Saturation field of competing exchange on the simplex-decorated kagome lattice, J = (−1, 1, 0.6, 1)

Spins 1/2 sit on the infinite kagome lattice with every site replaced by a fully connected group of sites, one for each of its bonds. Its 2D cell has twelve sites (A1 to A12), and A6(−1,1) is A6 shifted by (−1,1) cells. Each cell's 24 bonds form four symmetry classes:
class 1, J₁ = −1: A1–A3, A2–A5, A4–A8, A6–A12, A7–A10, A9–A11 (making dimers)
class 2, J₂ = 1: A1–A5, A2–A3, A4–A6, A7–A9, A8–A12, A10–A11 (making dimers)
class 3, J₃ = 0.6: A1–A2, A3–A5, A4–A12, A6–A8, A7–A11, A9–A10 (making dimers)
class 4, J₄ = 1: A1–A7, A2–A6(−1,1), A3–A4, A5–A9(0,1), A8–A10, A11–A12(−1,0) (making dimers)
H = Σ J Sᵢ·Sⱼ − h Σ Sᶻᵢ counts each bond once, with ħ = 1. Bound h*, the least h at which the fully polarized state is a ground state.

Bounds are rounded outwards (lower ones down, upper ones up), and a tiny safety margin can shift even round values. Gaps come from the printed bounds.

Let p₁, p₂, p₃, p₄ average the singlet projector Π = 1/4 − S·S by class, and n average ν = 1/2 − Sᶻ. A cell's energy exceeds the polarized state's by 6p₁ − 6p₂ − 3.6 p₃ − 6p₄ + 12hn. Since 0 ≤ Πᵢⱼ ≤ νᵢ + νⱼ, and the antiferromagnetic couplings sum to 2.6 at A1, h* ≤ 2.6.

Give a magnon, or one flipped spin, the amplitudes u = 8, −7, 7, −3, −8, 3, −7, 0, 7, −5, 5, 0 on A1, A2, A3, A4, A5, A6, A7, A8, A9, A10, A11, A12 in every cell. A bond's Π is then (Δu)²/2, and by class Σ(Δu)² is 2 × 1² + 2 × 2² + 2 × 3² = 28, 6² + 10² + 2 × 14² + 16² = 784, 2 × 3² + 2 × 12² + 2 × 15² = 756 and 2 × 5² + 2 × 10² + 2 × 15² = 700. So h* ≥ (−28 + 784 + 0.6 × 756 + 700)/(2 × 392) = 341/140 > 2.435.

A search for compact bound states of two, three or four magnons found none that beats one magnon.

Spread the coefficients of 6p₁ − 6p₂ − 3.6 p₃ − 6p₄ + 12hn over a cluster to make an operator W, perhaps with added terms whose weights cancel over equivalent places. If W ≥ 0, then summing its symmetry copies shows that no state lies below the polarized one, so h* ≤ h. Here are two of 24 clusters tried with tuned weights, each the best trade-off of bound and simplicity in its size range:
I, a class-4 bond with four of its six neighbours: A1, A7, A3, A10, A5, A9
II, a class-1 bond with its four neighbours and two further sites: A1, A3, A2, A5, A4, A7, A8, A10
The table has the best h at which a search by Newton's method certified each, to 0.001, with the number of free weights in brackets.
cluster | sites | equal weights | tuned weights | added pair terms | added three-site terms | gap relative to 2.435 | seconds
I | 6 | 3.468 | 2.601 (2) | none free | none free | 6.8% | 0.5
II | 8 | 3.648 | 2.436 (6) | 2.436 (18) | 2.436 (48) | 0.041% | 0.5

At h = 2.44, number the sites of II from 1 to 8 and share out these weights evenly:
Π, class 1, total 6: 1.4 over 1–2; −1.8 over 3–4; 6.4 over 5–7, 6–8
Π, class 2, total −6: −6 over 1–4, 2–3
Π, class 3, total −3.6: −3.6 over 1–3, 2–4
Π, class 4, total −6: −4 over 1–6, 2–5; −2 over 7–8
ν, total 29.28: 12.96 over 1, 2; 9.61 over 3, 4; 3.36 over 5, 6; 3.35 over 7, 8
With 1 to 6 flipped spins, W's lowest levels are 0.0054, 0.20, 0.81, 2.1, 4.9, 8.1, and no other sector of flipped spins goes below the least of them. Interval Cholesky factorization proves W ≥ 0.0054 outside the polarized state, where it vanishes, so h* ≤ 2.44. The table's 2.436 comes from a separate certificate at that h, with the weights tuned to seven decimals.

The best upper bound is the table's entry for II with tuned weights, whose certificate isn't printed. So 2.435 ≤ h* ≤ 2.436. The two sides are only 0.001 apart.